Exactly solvable pieces for the mixed-spin (1, 5/2) Heisenberg model on a planar tiling (3³; 3⁶; 3⁸), J = (1/3, 1, 1)

Spins 1 (A and B sites) and 5/2 (C sites) sit on an infinite planar tiling with the polygons (3³; 3⁶; 3⁸) around its vertices. Its 2D cell has six sites (A1 to A3, B, C1, C2), and A2(1,−1) is A2 shifted by (1,−1) cells. Each cell's 18 bonds form three symmetry classes:
class 1, J₁ = 1/3: A1–A2, A1–A2(1,−1), A1–A3, A1–A3(0,−1), A2–A3, A2–A3(−1,0) (making a connected net)
class 2, J₂ = 1: A1–C1(0,−1), A1–C2, A2–C1(−1,0), A2–C2, A3–C1, A3–C2 (making a connected net)
class 3, J₃ = 1: A1–B, A1–B(1,0), A2–B, A2–B(0,1), A3–B(1,0), A3–B(0,1) (making a connected net)
H = Σ J Sᵢ·Sⱼ counts each bond once, with ħ = 1. Bound the ground-state energy per site, e.

Decimal bounds are rounded outwards (lower ones down, upper ones up). Gaps and percentages come from the printed numbers.

Let cₖ be the mean of ⟨S·S⟩ over class k. The classes have 1, 1 and 1 bonds per site, so e = (1/3)c₁ + c₂ + c₃. An operator inequality on a small piece, averaged over its symmetry copies, constrains c₁, c₂ and c₃ in any state. Minimizing e under such constraints gives a lower bound. A piece's sites are numbered as listed, and a sum of spins shares its letter with its quantum number.

Single bonds allow −2 ≤ c₁, c₃ ≤ 1 for spins 1 and 1 and −7/2 ≤ c₂ ≤ 5/2 for spins 1 and 5/2, so e ≥ −37/6, with the optimum c = (−2, −7/2, −2).

Stars.
(a) On the four-arm star {A1, B, B(1,0), C2, C1(0,−1)}, K = S₂+S₃+S₄+S₅ and T = S₁+K give S₁·K = (1/2)T(T+1) − (1/2)K(K+1) − 1, with minimum −8 at (K, T) = (7, 6) (next −7 at (6, 5), then −6 at (5, 4)). Its bonds 1–4, 1–5 (class 2) and 1–2, 1–3 (class 3) give 2c₂ + 2c₃ ≥ −8, which the last optimum's −11 violates.
(b) On the eight-arm star {A1, A2, A3, B, A3(0,−1), B(1,0), A2(1,−1), C2, C1(0,−1)}, K = S₂+…+S₉ and T = S₁+K give S₁·K = (1/2)T(T+1) − (1/2)K(K+1) − 1, with minimum −12 at (K, T) = (11, 10) (next −11 at (10, 9), then −10 at (9, 8)). Its bonds 1–2, 1–3, 1–5, 1–7 (class 1), 1–8, 1–9 (class 2) and 1–4, 1–6 (class 3) give 4c₁ + 2c₂ + 2c₃ ≥ −12, which the last optimum's −19 violates.
By (a) and (b), e = (5/12)(2c₂ + 2c₃) + (1/12)(4c₁ + 2c₂ + 2c₃) ≥ −10/3 − 1 = −13/3, now at c = (−1, −3, −1).

Simplices.
(c) On the tetrahedron {A1, A2, A3, C2}, T = S₁+S₂+S₃+S₄ gives S₁·S₂ + S₁·S₃ + S₁·S₄ + S₂·S₃ + S₂·S₄ + S₃·S₄ = (1/2)T(T+1) − 59/8, with minimum −7 at T = 1/2 (next −11/2 at 3/2, then −3 at 5/2). Its bonds 1–2, 1–3, 2–3 (class 1) and 1–4, 2–4, 3–4 (class 2) give 3c₁ + 3c₂ ≥ −7, which the last optimum's −12 violates.
The new optimum also rests on a piece of an earlier kind.
(d) On the six-arm star {B, A1, A2, A1(−1,0), A2(0,−1), A3(−1,0), A3(0,−1)}, K = S₂+…+S₇ and T = S₁+K give S₁·K = (1/2)T(T+1) − (1/2)K(K+1) − 1, with minimum −7 at (K, T) = (6, 5) (next −6 at (5, 4), then −5 at (4, 3)). Its six bonds of class 3 give 6c₃ ≥ −7, which the last optimum's −6 satisfies.
By (a), (d) and (c), e = (1/3)(2c₂ + 2c₃) + (1/18)(6c₃) + (1/9)(3c₁ + 3c₂) ≥ −8/3 − 7/18 − 7/9 = −23/6, now at c = (1/2, −17/6, −7/6).

Complete multipartite pieces gain nothing, as c = (1/2, −17/6, −7/6) still satisfies all 5 inequalities kept for these pieces, which aren't listed here.

Pieces with weighted inner bonds.
(e) On the 5-site piece {A1, C1(0,−1), A2, B, C2}, K = S₄+S₅, L = S₃+K, M = S₂+L and T = S₁+M give 7S₁·M + 2S₃·K = (7/2)T(T+1) − (7/2)M(M+1) + L(L+1) − K(K+1) − 9, with minimum −51 at (K, L, M, T) = (7/2, 5/2, 5, 4) and (7/2, 7/2, 6, 5) (next −49 at (7/2, 9/2, 7, 6)). Its bonds 1–3 (class 1), 1–2, 1–5, 3–5 (class 2) and 1–4, 3–4 (class 3), counted with their weights, give 7c₁ + 16c₂ + 9c₃ ≥ −51, which the last optimum's −157/3 violates.
(f) On the three-triangle windmill {B, A1, A3(0,−1), A2, A3(−1,0), A1(−1,0), A2(0,−1)}, K = S₂+S₃, L = S₄+S₅, M = S₆+S₇, N = K+L+M and T = S₁+N give 2S₁·N + S₆·S₇ + S₄·S₅ + S₂·S₃ = T(T+1) − N(N+1) + (1/2)M(M+1) + (1/2)L(L+1) + (1/2)K(K+1) − 8, with minimum −11 at (K, L, M, N, T) = (1, 1, 1, 3, 2), (1, 1, 2, 4, 3), (1, 2, 2, 5, 4) and (2, 2, 2, 6, 5) (next −10), up to swapping like groups of sites. Its bonds 2–3, 4–5, 6–7 (class 1) and 1–2, 1–3, 1–4, 1–5, 1–6, 1–7 (class 3), counted with their weights, give 3c₁ + 12c₃ ≥ −11, which the last optimum's −25/2 violates.
By (a), (e) and (f), e = (41/210)(2c₂ + 2c₃) + (4/105)(7c₁ + 16c₂ + 9c₃) + (1/45)(3c₁ + 12c₃) ≥ −164/105 − 68/35 − 11/45 = −1181/315, now at c = (79/105, −304/105, −116/105).

Trial states give upper bounds.
Put B, C1 and C2 down and A1, A2 and A3 up in every cell. Then 0 of 6, 6 of 6 and 6 of 6 bonds are antiparallel, so c = (1, −5/2, −1) and e ≤ −19/6 < −3.1666.
On each antiparallel bond, with i up and j down, now apply exp(−2iθ SˣᵢSʸⱼ), and write s = sin θ, u = cos θ. These gates commute, and a partner of spin S shortens a site's mean spin by u^(2S). Summing 2S over a site's partners gives m = 14 (A1, A2, A3), 12 (B) and 6 (C1, C2). With g = uᵐ⁻¹, a gated bond's ⟨S·S⟩ is multiplied by gᵢgⱼ + s(gᵢ + gⱼ), and any other's by u^(2S) for each partner that its ends don't share:
  c₁ = u¹⁴
  c₂ = −(5/2)u¹⁸ − (5/2)su⁵ − (5/2)su¹³
  c₃ = −u²⁴ − su¹¹ − su¹³
At s = 0.1, c ≈ (0.93207, −2.76178, −1.07468) and e ≤ −3.5257.

Each row keeps the pieces above it, except in the last column. Gaps run from the exact fractions above to the −3.5257 of the gated state, relative to its magnitude.
pieces added | inequalities kept for these pieces (the strongest for each left side) | e ≥ | gap | e ≥ from these and single bonds
single bonds | 6 | −6.1667 | 75% | −6.1667
stars | 18 | −4.3334 | 23% | −4.3334
simplices | 4 | −3.8334 | 8.7% | −5.0000
complete multipartite pieces | 5 | −3.8334 | 8.7% | −4.5834
pieces with weighted inner bonds | 223 | −3.7493 | 6.3% | −3.8021
The last column also rests on:
  2c₂ + 2c₃ ≥ −9, from equal weights on the square {A1, A2, B, C2} (opposite corners first)
  2c₁ + 3c₂ ≥ −8, from equal weights on the braced square {A1, C2, A2, A3}
  for simplices, e = (2/3)(−c₁) + c₃ + (1/3)(3c₁ + 3c₂) ≥ −2/3 − 2 − 7/3 = −5
  for complete multipartite pieces, e = (1/2)c₃ + (1/4)(2c₂ + 2c₃) + (1/6)(2c₁ + 3c₂) ≥ −1 − 9/4 − 4/3 = −55/12
  for pieces with weighted inner bonds, e = (41/192)(−c₁) + (1/16)(7c₁ + 16c₂ + 9c₃) + (7/192)(3c₁ + 12c₃) ≥ −41/192 − 51/16 − 77/192 = −365/96
Of the inequalities kept in all rows together, 242 aren't printed above, as no bound in the table needs them.

So −3.7493 ≤ e ≤ −3.5257. The gated state leaves slack 0.3271 in (a), 3.6639 in (e) and 0.9001 in (f). Multiplied by 41/210, 4/105 and 1/45, that is 29%, 62% and 9% of the gap of 0.2236. With e ≤ −3.5257, single bonds and the lettered inequalities force c₁ ≥ 0.300; −3.325 ≤ c₂ ≤ −2.634; −1.167 ≤ c₃ ≤ −0.534. Separable pairs have c₂ ≥ −5/2, so there are entangled bonds in class 2.

Varying J₁ alone also uses:
  21c₁ + 12c₂ ≥ −28, from weights 7 (2–3, 2–4, 3–4) and 4 (1–2, 1–3, 1–4) on the tetrahedron {C1, A3, A1(0,1), A2(1,0)}
  16c₁ + 14c₂ ≥ −30, from weights 3 (1–2, 1–3, 1–4, 1–5, 1–6, 1–7) and 2 (2–3, 2–4, 3–4, 5–6, 5–7, 6–7) on the 7-site piece {A1, A2, A3, C2, A3(0,−1), A2(1,−1), C1(0,−1)}
  24c₁ + 18c₂ ≥ −38, from weights 5 (1–2, 1–3, 1–4, 1–5, 1–6, 1–7) and 2 (2–3, 2–4, 3–4, 5–6, 5–7, 6–7) on the 7-site piece {A1, A2, A3, C2, A3(0,−1), A2(1,−1), C1(0,−1)}
The bound is then a broken line:
J₁ | optimal c | e ≥
0 to 35/64 | (79/105, −304/105, −116/105) | −4 + (79/105)J₁
35/64 to 39/28 | (237/379, −1083/379, −1220/1137) | −4469/1137 + (237/379)J₁
39/28 to 19/12 | (1/6, −7/3, −23/24) | −79/24 + (1/6)J₁
19/12 to 2 | (−8/15, −7/5, −47/60) | −131/60 − (8/15)J₁